Bound states of a waveguide link with two leads

· · ↑ · · · ·
· · A B · · ·
· C D E · F ·
· G H I J K L
M N O · P Q ·
· R · · ↓ · ·

A to R are unit squares. Each arrow continues its row or column to infinity. With hard walls, bound the eigenvalues λₙ of −∇² below the continuum.

Bounds are rounded outwards (lower ones down, upper ones up). Gaps and binding energies come from the printed numbers.

The leads are 1 wide, so the continuum's edge is π² = 9.869604. Cutting off the leads and separating these pieces, with Neumann conditions on all sides that aren't entirely wall, can only lower any level that lies below the edge:

piece | size | hard on | levels/π²
AB, PQ | 2×1 | left, right | (1/2)² + 0 = 1/4; too high: 1 + 0 = 1
CDE | 3×1 | left, right | (1/3)² + 0 = 1/9; (2/3)² + 0 = 4/9; too high: 1 + 0 = 1
F | 1×1 | left, right, top | too high: 1 + (1/2)² = 5/4
GHIJK | 5×1 | left | (1/10)² + 0 = 1/100; (3/10)² + 0 = 9/100; (1/2)² + 0 = 1/4; (7/10)² + 0 = 49/100; (9/10)² + 0 = 81/100; too high: (1/10)² + 1 = 101/100
L | 1×1 | right, bottom, top | too high: (1/2)² + 1 = 5/4
M | 1×1 | left, bottom, top | too high: (1/2)² + 1 = 5/4
NO | 2×1 | right | (1/4)² + 0 = 1/16; (3/4)² + 0 = 9/16; too high: (1/4)² + 1 = 17/16
R | 1×1 | left, right, bottom | too high: 1 + (1/2)² = 5/4

With eleven values below 1, at most eleven levels lie there. Hard walls around ABDE (2×2, with 1/2), GHNO (2×2, with 1/2) and JKPQ (2×2, with 1/2) prove at least three.

Cut each lead off. A hard wall at the cut raises the levels. A Robin wall with the coefficient κ = √(t − ε), where t is that lead's threshold, can only lower any level that lies below the energy ε. With ε at the edge, finite elements (Lehmann–Goerisch from below, Ritz from above) bracket the count:

lead kept, in widths | Robin levels ≥ | hard levels ≤ | count | time
0 | 2.222, 3.836, 3.986, 5.847, 6.501, 7.717, 8.662, 9.472, 10.26 | 2.255, 4.091, 4.193, 6.273, 6.560, 8.544, 9.068, 10.05 | 7 to 8 | 0.6 s
1/2 | 2.239, 3.987, 4.081, 6.061, 6.516, 8.037, 8.792, 9.567, 10.22 | 2.242, 4.007, 4.098, 6.116, 6.524, 8.240, 8.912, 9.818, 10.55 | 8 | 0.7 s
3/2 | 2.240, 3.996, 4.089, 6.087, 6.519, 8.125, 8.839, 9.609, 10.13 | 2.241, 3.997, 4.090, 6.090, 6.520, 8.141, 8.856, 9.689, 10.36 | 8 | 0.9 s

Putting ε at each level gives the lower bounds below, and trial tails that decay at the rate κ give the upper ones. Binding is the edge minus the upper bound.

n | κ | lower | upper | binding/edge | gap/binding
1 | 2.761 | 2.24061 | 2.24063 | 77.3% | 0.00026%
2 | 2.423 | 3.99680 | 3.99684 | 59.5% | 0.00068%
3 | 2.403 | 4.08924 | 4.08927 | 58.6% | 0.00052%
4 | 1.944 | 6.08838 | 6.08845 | 38.3% | 0.0019%
5 | 1.83 | 6.51972 | 6.51980 | 33.9% | 0.0024%
6 | 1.317 | 8.13219 | 8.13273 | 17.6% | 0.031%
7 | 1.011 | 8.84673 | 8.84713 | 10.4% | 0.039%
8 | 0.4783 | 9.64060 | 9.64073 | 2.32% | 0.057%

So exactly eight levels lie below the edge. The maps give the trial probabilities in percent (uncertified), with the sign of ψ, or ± where both signs matter.

n = 1, with under 1% in the leads:
 ·  ·  3  2  ·  ·  ·
 ·  5 26 11  · <1  ·
 · 11 27  7 <1 <1 <1
<1  4  4  · <1 <1  ·
 · <1  ·  ·  ·  ·  ·

n = 2, with under 1% in the leads:
  ·   ·  +2  +2   ·   ·   ·
  ·  <1  +2  +3   ·  +1   ·
  ·  −5  −3  +2 +18 +23  +1
 <1  −5  −3   · +16 +14   ·
  ·  <1   ·   ·   ·   ·   ·

n = 3, with under 1% in the leads:
  ·   ·  −8  −6   ·   ·   ·
  ·  <1 −10 −10   ·  <1   ·
  · +10  +7  −1  +6  +9  <1
 +1 +13  +7   ·  +6  +5   ·
  ·  +1   ·   ·   ·   ·   ·

n = 4, with 1% in the leads:
  ·   · +18 +14   ·   ·   ·
  ·  −2  ±7  ±5   ·  <1   ·
  ·  ±3 −10  −8  <1  <1  <1
 +2 +23  +5   ·  <1  <1   ·
  ·  +2   ·   ·   ·   ·   ·

n = 5, with under 1% in the leads:
  ·   ·  −3  <1   ·   ·   ·
  · −19 ±13 +11   ·  <1   ·
  · −10  ±8 +23  +2  −1  <1
 <1  +5  +3   ·  <1  −1   ·
  ·  +1   ·   ·   ·   ·   ·

n = 6, with 5% in the leads:
  ·   ·  <1  <1   ·   ·   ·
  ·  <1  <1  <1   ·  +8   ·
  ·  <1  +1  ±1  ±6 +40  +8
 <1  <1  <1   · −27  ±4   ·
  ·  <1   ·   ·   ·   ·   ·

n = 7, with 4% in the leads:
  ·   ·  −9  −5   ·   ·   ·
  ·  +5  +8  +3   ·  <1   ·
  ·  ±2 −19  ±1  <1  <1  <1
 +6 +24  −8   ·  <1  <1   ·
  ·  +6   ·   ·   ·   ·   ·

n = 8, with 17% in the leads:
  ·   ·  +5  +1   ·   ·   ·
  ·  +3  −5  ±2   ·  <1   ·
  ·  +6  −2 +13 +25  ±2  <1
 <1  <1  −2   ·  ±8  −9   ·
  ·  <1   ·   ·   ·   ·   ·